Making a bootstrap see the offset charge of a loop of three Josephson junctions

Superconducting islands 1 and 2 and the ground, 0, are joined by the junctions 1–0, 1–2 (area 0.75) and 2–0. A junction of the default area, 1, has capacitance C and Josephson energy 0.5, in units of e²/2C. H = 4(n − g)ᵀc⁻¹(n − g) + V, where c is the capacitance matrix in units of C, nⱼ = −i ∂/∂φⱼ counts Cooper pairs, with no cut-off, the offset charges are g = (0.2, 0.5), and
  V = −0.5 cos φ₁ − 0.5 cos φ₂ − 0.375 cos(φ₁ − φ₂).
Bound the ground energy E₀.

Bounds, including those on the charging energy, ε and the shift, are rounded outwards (lower ones down, upper ones up). Gaps and percentages come from the printed numbers.

Here c = [1.75, −0.75; −0.75, 1.75], so the charging energy at g = 0 is 2.8n₁² + 2.4n₁n₂ + 2.8n₂². With the offsets it is 2.8n₁² + 2.4n₁n₂ + 2.8n₂² − 2.32n₁ − 3.28n₂ + 1.052. With uⱼ = exp(iφⱼ), n − g has the same commutators as n, so squares alone can't prove more than the ground energy at g = 0. But charges are integers, which makes each of these products P nonnegative:
  n₁(n₁ − 1), n₂(n₂ − 1), (n₁ + n₂)(n₁ + n₂ − 1), (n₁ − n₂)(n₁ − n₂ + 1)

Subtracting
  0.2n₁(n₁ − 1) + 1.6n₂(n₂ − 1) + 0.2(n₁ + n₂)(n₁ + n₂ − 1)
leaves the charging energy 2.4n₁² + 2n₁n₂ + n₂² − 1.92n₁ − 1.48n₂ + 1.052, which is at least 0.4698 for all real n. Its offset can only raise the energy, so E₀ ≥ 0.4698 + min ε, where ε is the local energy of any exp F under 2.4n₁² + 2n₁n₂ + n₂² + V. Take
  F = 0.14 cos φ₁ + 0.38 cos φ₂ + 0.25 cos(φ₁ − φ₂)
  ∂₁F = −0.14 sin φ₁ − 0.25 sin(φ₁ − φ₂)
  ∂₂F = −0.38 sin φ₂ + 0.25 sin(φ₁ − φ₂)
  ε = −0.13947 − 0.164 cos φ₁ − 0.169 cos φ₂ + 0.02352 cos 2φ₁ + 0.0532 cos(φ₁ + φ₂) − 0.0782 cos(φ₁ − φ₂) + 0.0722 cos 2φ₂ + 0.049 cos(2φ₁ − φ₂) + 0.04375 cos(2φ₁ − 2φ₂)
A sum of squares proves ε ≥ −0.43, so E₀ ≥ 0.0398. On the charge states (−1, 1), (0, 0), (0, 1), (1, 0), (1, 1),
  H = [3.292, −0.1875, −0.25, 0, 0; −0.1875, 1.052, −0.25, −0.25, 0; −0.25, −0.25, 0.572, −0.1875, −0.25; 0, −0.25, −0.1875, 1.532, −0.25; 0, 0, −0.25, −0.25, 3.452],
and the vector (0.12, 0.48, 1, 0.28, 0.1) gives E₀ ≤ 0.344.

Level L imposes ⟨O†O⟩ ≥ 0 on products of up to L of V's exponentials, or up to L − 1 and one charge, and ⟨O†PO⟩ ≥ 0 on products of up to L − 1. The duals are checked exactly. The gap is the distance to the best upper bound, relative to the shift E₀(g) − E₀(0) ≈ 0.442.

L | free moments | lower bound without P | with P | gap | seconds
1 | 20 | −0.25 | 0.06 | 0.58 | 0.03
2 | 98 | −0.1276 | 0.3094 | 0.016 | 0.5
3 | 248 | −0.125905 | 0.316356 | 1.6×10⁻⁴ | 9

A trial state with all |nⱼ| ≤ 15 gives E₀ ≤ 0.316425. At g = 0, the last bound without P and a similar trial state put E₀(0) in [−0.125905, −0.125888], so the shift lies in [0.442244, 0.442330]. At level 2 the heaviest term with P is about 1.4 O†PO, with P = n₂(n₂ − 1) and O ≈ 1 + 0.1u₁ − 0.1u₂, rounded to tenths and without any smaller terms.

kept at level 2 (selected cases) | lower bound | part of the full gain
no P | −0.1276 | 0%
only ⟨P⟩ ≥ 0 | 0.1992 | 74.8%
only single islands' P | 0.2792 | 93.1%
only P = n₁(n₁ − 1) | −0.0468 | 18.5%
only P = n₂(n₂ − 1) | 0.2447 | 85.2%
only P = (n₁ + n₂)(n₁ + n₂ − 1) | 0.0255 | 35.0%
everything | 0.3094 | 100%

The last optimum without P has ⟨n⟩ = g, and its least ⟨P⟩ is ⟨n₂(n₂ − 1)⟩ = −0.22, which no integer charge allows.

As the first offset varies:

g₁ | E₀, from level 2 and a trial state
0 | [0.3033, 0.3074]
0.1 | [0.3021, 0.3078]
0.3 | [0.3353, 0.3434]
0.4 | [0.3750, 0.3835]